Random isotopes in a harmonic fishbone chain: the zero-point energy

Atoms of mass 1 on the infinite fishbone chain (a backbone of A sites, each with two B sites hanging from it) have one displacement x each. An A site (1/3 of all) has 2 backbone bonds and 2 side bonds, and a B site has 1 side bond. A bond costs ½K(x_i − x_j)², with K = 1 (backbone) and 1 (side). Independently, with probability 1/2, each B atom has its mass multiplied by 1/2.
Bound the quantum ground-state energy per atom, e, with ħ = 1.

Bounds and ranges, including those in percent, are rounded outwards (lower ends down, upper ends up). Gaps and other percentages come from the printed bounds.

Let ξ = 1 or 2 be the factor on a B atom's inverse mass, so that ξ_k = ⟨ξᵏ⟩ = 3/2, 5/2, 9/2, 17/2. With D the force-constant matrix in mass-weighted coordinates, e = ½ tr √D per atom. This is 0.616729 to 0.616760 if every ξ = 1, and 0.744439 to 0.744469 if every ξ = 2. It is jointly concave in the ξ's and, as a trace norm, jointly convex in their square roots. By Jensen's inequality, the uniform crystal with ξ = 3/2 gives e ≤ 0.68568, and that with ξ = 1.457 ≤ ⟨√ξ⟩² gives e ≥ 0.68018. With Φ the force constants, D has the spectrum of D′ = √Φ M⁻¹ √Φ, which is linear in the ξ's. Raising one ξ lowers D′^(−1/2), and with it the slope of e in any other, so e is also concave in the probability. Two pure domains thus give e ≥ 1/2 × 0.616729 + 1/2 × 0.744439 ≥ 0.68058.

At most μ₀ = 1 mode per atom can have ω > 0. The moments μ_k = tr Dᵏ per atom are sums over closed walks on the atoms. Staying has the weight 4/m on A and 1/m on B, and stepping along a bond −K/m. Using one B atom j times brings a factor ξ_j:
μ₁ = 4/3 + (2/3)ξ₁ = 7/3
μ₂ = 6 + (4/3)ξ₁ + (2/3)ξ₂ = 29/3
μ₃ = 88/3 + 8ξ₁ + 2ξ₂ + (2/3)ξ₃ = 148/3
μ₄ = 454/3 + 48ξ₁ + 12ξ₂ + (4/3)ξ₁² + (8/3)ξ₃ + (2/3)ξ₄ = 274

Now 2e sums ω over the modes, and μ_k sums ω²ᵏ. By Hölder's inequality, e ≤ ½√(μ₀μ₁) ≤ 0.7638 and e ≥ ½√(μ₁³/μ₂) ≥ 0.5731. Polynomials that are nonnegative for ω ≥ 0 and have no odd power beyond ω, summed over the modes, do better:
(ω − 1)²(ω − 2.5)²(ω² + 7ω + 14.75) = ω⁶ − 17ω⁴ + 138.1875ω² − 214.375ω + 92.1875 ≥ 0, so 428.75e ≤ 92.1875μ₀ + 138.1875μ₁ − 17μ₂ + μ₃, or e ≤ 0.6989.
ω(ω − 1.5)²(ω − 2.5)²(316ω³ + 2528ω² + 7201ω + 7680) = 316ω⁸ − 5597ω⁶ + 36387.25ω⁴ − 129135.9375ω² + 108000ω ≥ 0, so 216000e ≥ 129135.9375μ₁ − 36387.25μ₂ + 5597μ₃ − 316μ₄, or e ≥ 0.6440.

Such polynomials with n double roots need the moments up to μ_2n, and the best roots are Gauss nodes. The moments are exact, from an expansion in the fluctuations of ξ with the listed number of terms.
n | μ_2n/μ_(2n−1) | terms | e ≥ | e ≤ | gap/upper bound | seconds from n − 1 to n
2 | 5.55 | 32 | 0.648 | 0.698 | 7.2% | 0.003
3 | 5.95 | 74 | 0.6673 | 0.6888 | 3.1% | 0.003
4 | 6.14 | 165 | 0.6730 | 0.6850 | 1.8% | 0.003
5 | 6.26 | 347 | 0.6762 | 0.6836 | 1.1% | 0.003
6 | 6.33 | 709 | 0.6773 | 0.6826 | 0.78% | 0.006
8 | 6.42 | 2703 | 0.67884 | 0.68173 | 0.42% | 0.01
10 | 6.47 | 9662 | 0.67952 | 0.68134 | 0.27% | 0.04
12 | 6.50 | 33080 | 0.67990 | 0.68115 | 0.18% | 0.1
14 | 6.53 | 109994 | 0.68012 | 0.68100 | 0.13% | 0.5
16 | 6.54 | 358293 | 0.68024 | 0.68093 | 0.10% | 2
The moments haven't caught up with the lower bound from uniform crystals, and 0.68058 ≤ e ≤ 0.68093.

The random mixture lies at most 0.051% above two pure domains. At other probabilities, with n = 15 or the domains for the lower bound:
probability | μ₁ | μ₂ | e ≥ | e ≤ | excess over domains
0.1 | 31/15 | 25/3 | 0.62950 (domains) | 0.62984 | at most 0.055%
0.25 | 13/6 | 53/6 | 0.64865 (domains) | 0.64904 | at most 0.060%
0.75 | 2.5 | 10.5 | 0.71251 (domains) | 0.71286 | at most 0.049%
0.9 | 2.6 | 11 | 0.731668 (domains) | 0.731958 | at most 0.040%